Nucleation of superconductivity in a film in a stepped magnetic field

The linearized Ginzburg–Landau operator H = −∂²/∂x² + (−i∂/∂y − A(x))² acts in the continuum strip, with ψ = 0 at x = 0 and ∂ψ/∂x = 0 at x = 2. The field B = A′ is 2 for 0 < x < 0.5 and 0.5 for 0.5 < x < 2, and A(0) = 0. Enclose E, the bottom of the spectrum.

Bounds are rounded outwards (lower ones down, upper ones up), and the least values of G and the parabolas' minima are rounded down. Gaps come from the printed numbers.

Here A = 2x and ½x + 0.75 in turn. For ψ = e^(iky)f(x), the potential for f is (A − k)², with lowest level E(k).

From above, take f = 5x − x² on 0 < x < 2.
x | ∫f² | ∫f′² | ∫Af² | ∫A²f²
0 to 0.5 | 107/120 | 61/6 | 127/192 | 353/672
0.5 to 2 | 1287/40 | 21/2 | 60543/1280 | 79209/1120
The best k is ⟨A⟩ ≈ 1.4504, with energy 0.6250 + 2.1547 − 2.1037, so E ≤ 0.676.

At k = 1.5, for any continuous F, expanding ∫(f′ + Ff)² ≥ 0 bounds E(k) by the least of G = F′ − F² + (A − 1.5)².
x | F | G | least
0 to 0.25 | −2 + 2.16x | 0.41 + 2.64x − 0.6656x² | 0.410
0.25 to 0.5 | −1.85 + 1.56x | 0.3875 − 0.228x + 1.5664x² | 0.428
0.5 to 0.75 | −1.73 + 1.32x | −1.1104 + 3.8172x − 1.4924x² | 0.425
0.75 to 1 | −1.37 + 0.84x | −0.4744 + 1.5516x − 0.4556x² | 0.433
1 to 1.25 | −1.17 + 0.64x | −0.1664 + 0.7476x − 0.1596x² | 0.421
1.25 to 1.5 | −1.07 + 0.56x | −0.0224 + 0.4484x − 0.0636x² | 0.438
1.5 to 1.75 | −0.95 + 0.48x | 0.14 + 0.162x + 0.0196x² | 0.427
1.75 to 2 | −0.88 + 0.44x | 0.2281 + 0.0244x + 0.0564x² | 0.443
The boundary term has the right sign, as F(2) = 0 ≤ 0, so E(1.5) ≥ 0.410, against an uncertified estimate of 0.667.

A ranges from 0 to 1.75, and beyond those k the potential only rises. In between, E(k) − k² is a minimum of functions linear in k, so it's concave and lies above its chords. Fine step potentials bound E(k) at each node:
k | E(k) ≥ | parabola below E back to the last node (rounded) | its minimum
0 | 2.688 | – | –
1.4 | 0.667 | k² − 2.8436k + 2.6880 | 0.667 at 1.4
1.75 | 0.750 | k² − 2.9129k + 2.7850 | 0.663 at 1.46
The weakest stretch, 1.4 to 1.75, gives E ≥ 0.663.

Finite elements at k = 1.452 give E ≤ 0.664935. Adding nodes where the bound is weakest, with each E(k) bounded to five places:
nodes | weakest k | lower | gap/max abs(B) | seconds
2 | 1.43 | 0.647 | 0.0090 | 0.05
4 | 1.45 | 0.664877 | 2.9e-5 | 0.08
5 | 1.45 | 0.664913 | 1.1e-5 | 0.1
With 5 nodes, the parabolas stay above the unrounded upper bound outside [1.4, 1.47], so any minimizing k lies there.

At k = 1.452, ⟨x⟩ ≈ 1.41, ⟨(A − k)²⟩ ≈ 0.0473 and E″ ≈ 1.9, and the regions hold 0.02275 and 0.97725 of the state (uncertified).